The mean radius and mean inverse radius of a muon around an exponentially smeared nucleus, for l = 2

One particle moves in the 3D continuum with H = −½∇² + V, where V = −1/r + (1/r + 3/4) exp(−3r/2). Its lowest state with angular momentum l = 2 is ψ, with energy E₀. Enclose the mean radius ⟨r⟩ and the mean inverse radius ⟨1/r⟩, using trial functions that are r² exp(−κr) times a polynomial of n terms. Bounds are rounded outwards. Widths are taken from the printed bounds; other table entries, intermediate steps and diagnostics use unrounded values.

The bound τ is rounded up, except where it multiplies another number. The table's energies E are rounded up too.

The exponential terms are positive, so V ≥ −1/r, and the second l = 2 level is at least that Coulomb problem's, β = −1/32.

Take the radial trial function φ = (1 + r/10)g, with g = r² exp(−3r/8). Averages over the density g²r² are [rᵏ exp(−μr)] = (243/1310720)(k + 6)!/(3/4 + μ)^(k + 7). Hφ = hg, with h = −7/(40r) − 13/640 − 9r/1280 + (1/r + 17/20 + 3r/40) exp(−3r/2). The squared norm is 1 + 28/15 + 224/225 = 869/225, while [(1 + r/10)h] = −7/320 − 121/3200 − 203/2400 − 7/100 + 1/5832 + 19/43740 + 112/492075 + 56/1476225 ≈ −0.213399 and [h²] ≈ 0.0118125. So E ≈ −0.055253, which before rounding leaves the variance σ² ≈ 5.5863×10⁻⁶. By Temple and Eckart, φ's angle to ψ has tan θ ≤ τ = σ/(β − E) = 0.0023635/0.024003 ≈ 0.09847.

A small angle alone does not bound an unbounded A. But expanding ⟨ψ|A|φ⟩ about either state shows that their means differ by at most τ(Δ + Δ_ψ), where Δ and Δ_ψ are the standard deviations of A in φ and ψ. For A = r, φ has ⟨A⟩ = 9268/869 ≈ 10.67 and ⟨A²⟩ = 112000/869, so Δ = 3.891. The gap limits ψ's spread: Aψ's excited part has the energy ½⟨A′²⟩, so Δ_ψ² ≤ ⟨A′²⟩/(2(β − E)) ≤ 4.565². So ⟨A⟩ ≤ 10.67 + 0.09847×(3.891 + 4.565) ≈ 12. From below, A ≥ 0 is enough (Weinhold): ⟨A⟩ ≥ ⟨ψ|A|φ⟩²/10.67 ≥ (10.67 − 0.09847×3.891)²/(10.67(1 + τ²)) ≈ 9.817.

For A = 1/r, φ has ⟨A⟩ = 753/6952 ≈ 0.1083 and ⟨A²⟩ = 387/27808, so Δ = 0.04674. For l = 2, the kinetic energy T obeys T/2 − 1/r ≥ −1/9, so T ≤ 2(H + 1/9), and Hardy's 1/r² ≤ 8T/25 gives Δ_ψ² ≤ 0.03575 − ⟨A⟩² ≤ 0.1615², with the lower bound found next. So ⟨A⟩ ≤ 0.1083 + 0.09847×(0.04674 + 0.1615) ≈ 0.1289. From below, A ≥ 0 is enough (Weinhold): ⟨A⟩ ≥ ⟨ψ|A|φ⟩²/0.1083 ≥ (0.1083 − 0.09847×0.04674)²/(0.1083(1 + τ²)) ≈ 0.09835.

Each row takes the round κ with the least τ, in a range set by a numerical estimate of ⟨r⟩, with round coefficients up to n = 2 and Ritz vectors beyond, all evaluated in exact rationals. The times leave out the search:
n | κ | ms | E | σ | τ | ⟨r⟩ in φ | in ψ | ⟨1/r⟩ in φ | in ψ
1 | 1/3 | 0.4 | −0.0552654 | 0.00355 | 0.148 | 10.50 | [9.1, 11.8] | 0.1111 | [0.094, 0.143]
2 | 3/8 | 2 | −0.0552530 | 0.00236 | 0.0985 | 10.67 | [9.8, 11.5] | 0.1083 | [0.098, 0.129]
3 | no smaller τ found | – | – | – | – | – | – | – | –
4 | 2/5 | 3 | −0.0552846 | 0.00169 | 0.0704 | 10.60 | [9.9, 11.2] | 0.1098 | [0.102, 0.125]
6 | 1/2 | 5 | −0.0552864 | 0.000154 | 0.00642 | 10.59 | [10.54, 10.65] | 0.1098 | [0.1091, 0.1112]
8 | 1/2 | 10 | −0.0552866 | 5.82×10⁻⁵ | 0.00243 | 10.593 | [10.573, 10.614] | 0.10980 | [0.10956, 0.11030]
12 | 3/5 | 18 | −0.0552866 | 3.70×10⁻⁵ | 0.00154 | 10.593 | [10.580, 10.607] | 0.10980 | [0.10965, 0.11012]

The last intervals are 0.25% and 0.43% of their middles wide. Finite differences (uncertified) give ⟨r⟩ = 10.59 and ⟨1/r⟩ = 0.1098, and the rest of the spectrum from −0.0311, so β keeps 99% of the gap. The worked φ's true tan θ is 0.021, against 0.099. For ⟨r⟩, the true Δ_ψ is 3.98, against the last row's bound of 4.57.